Three bosons in a double well, in one dimension

Three bosons (ħ = m = 1) move in the continuum on the whole line, in the potential v(x) = −6.5 exp(−(x + 1)²) − 6 exp(−(x − 1)²). They have the softened dipolar repulsion w(r) = 1/(r² + 1)^(3/2). E is the lowest level, and E′ the second level.

Bounds, including those on v, orbital energies and Onsager's cost, are rounded outwards (lower ones down, upper ones up). Gaps and the percentage recovered come from the printed numbers.

Cutting the line at ±5 with Neumann conditions can only lower E, and v ≥ −0.001 outside. With one, two or three particles out there, their repulsion dropped and the rest bounded as below, the energy is at least −10.215 − 0.001 = −10.216, −5.345 − 2 × 0.001 = −5.347 or −3 × 0.001 = −0.003. So a lower bound for |x| < 5 holds on the whole line, up to −10.216.

Inside the cuts, orbitals 1 to 3 have energies of at least −5.345, −4.679, −2.903. Dropping w gives E ≥ −3 × 5.345 = −16.035.

Onsager: w is positive definite, so the three particles with countercharges 1.4 and 1 at −1 and 1 have energy ≥ 0, self-terms included. In place of their repulsion, v gains 1.4w(|x + 1|) + w(|x − 1|), at a cost of ½(3 + 1.4² + 1²)w(0) + 1.4w(2) ≤ 3.106. The new levels inside the cuts give E ≥ −3 × 4.203 − 3.106 = −15.715, recovering 23% of w's effect (about 1.39).

A preliminary trial state gives E ≤ −14.64. Bazley's inequality w ≥ P[P(w + c)⁻¹P]⁻¹P − c holds for any projection P and shift c > 0. If P keeps the orbital products with energy under the cutoff −14.64 + 3c, all others stay at or above −14.64, and a finite matrix gives the bound. Projected singly, the pairs in the orbitals (1,1,1), even or odd under exchange, would trade means for harmonic means:
pair | number | ⟨w⟩ | 1/⟨1/(w + 0.7)⟩ − 0.7
(1,1) even | 3 | 0.553 | 0.466
First order is about −16.035 + 3 × 0.553 ≈ −14.376. The cutoff −12.54 keeps six states and gives −14.692. The best trial state's main configurations in the first eight orbitals have these uncertified weights.
orbitals | energy | in that matrix's lowest state | in the best trial state
(1,1,1) | −3 × 5.345 = −16.035 | 0.8019 | 0.7906
(1,1,2) | −2 × 5.345 − 4.679 = −15.369 | 0.1491 | 0.1552
(1,2,2) | −5.345 − 2 × 4.679 = −14.703 | 0.0348 | 0.0369
(1,1,3) | −2 × 5.345 − 2.903 = −13.593 | 0.0127 | 0.0141
(2,2,2) | −3 × 4.679 = −14.037 | 0.0008 | 0.0009
(1,3,3) | −5.345 − 2 × 2.903 = −11.151 | left out | 0.0008
(1,2,3) | −5.345 − 4.679 − 2.903 = −12.927 | 0.0007 | 0.0007
all others | – | under 0.0005 | 0.0008

Rayleigh–Ritz with walls at ±5 gives upper bounds, and gaps are relative to w's effect, 1.39.
c | cutoff | Neumann states | lower | upper | gap | time
0.7 | −12.54 | 6 | −14.692 | −14.641 | 3.7% | 80 ms
1.5 | −10.14 | 16 | −14.658 | −14.646 | 0.86% | 90 ms
3 | −5.64 | 63 | −14.6510 | −14.6494 | 0.12% | 0.11 s
5 | 0.36 | 233 | −14.65004 | −14.64979 | 0.018% | 0.17 s
10 | 15.36 | 1051 | −14.6498644 | −14.6498549 | 0.00068% | 1.2 s
So −14.6498644 ≤ E ≤ −14.6498549. Removing particles in turn leaves two particles in [−10.21431, −10.21430], costing 4.4355449 to 4.4355644, then one particle in [−5.34458, −5.34457], costing 4.86972 to 4.86974.

The same method encloses the other states.
state | bound without w (inside the cuts) | main orbitals and weight | lower | upper | minus E
second level | −15.369 | (1,1,2), 68% | −13.758068 | −13.758053 | [0.8917869, 0.8918114]
third level | −14.703 | (1,2,2), 66% | −13.226095 | −13.226075 | [1.4237599, 1.4237894]

Other repulsions give:
w | E | E′ − E
0.1/(r² + 1)^(3/2) | [−15.87105, −15.87103] | [0.66905, 0.66908]
0.25/(r² + 1)^(3/2) | [−15.63911, −15.63909] | [0.68692, 0.68697]
0.5/(r² + 1)^(3/2) | [−15.28200, −15.28197] | [0.74604, 0.74612]
1.5/(r² + 1)^(3/2) | [−14.08507, −14.08497] | [0.97012, 0.97036]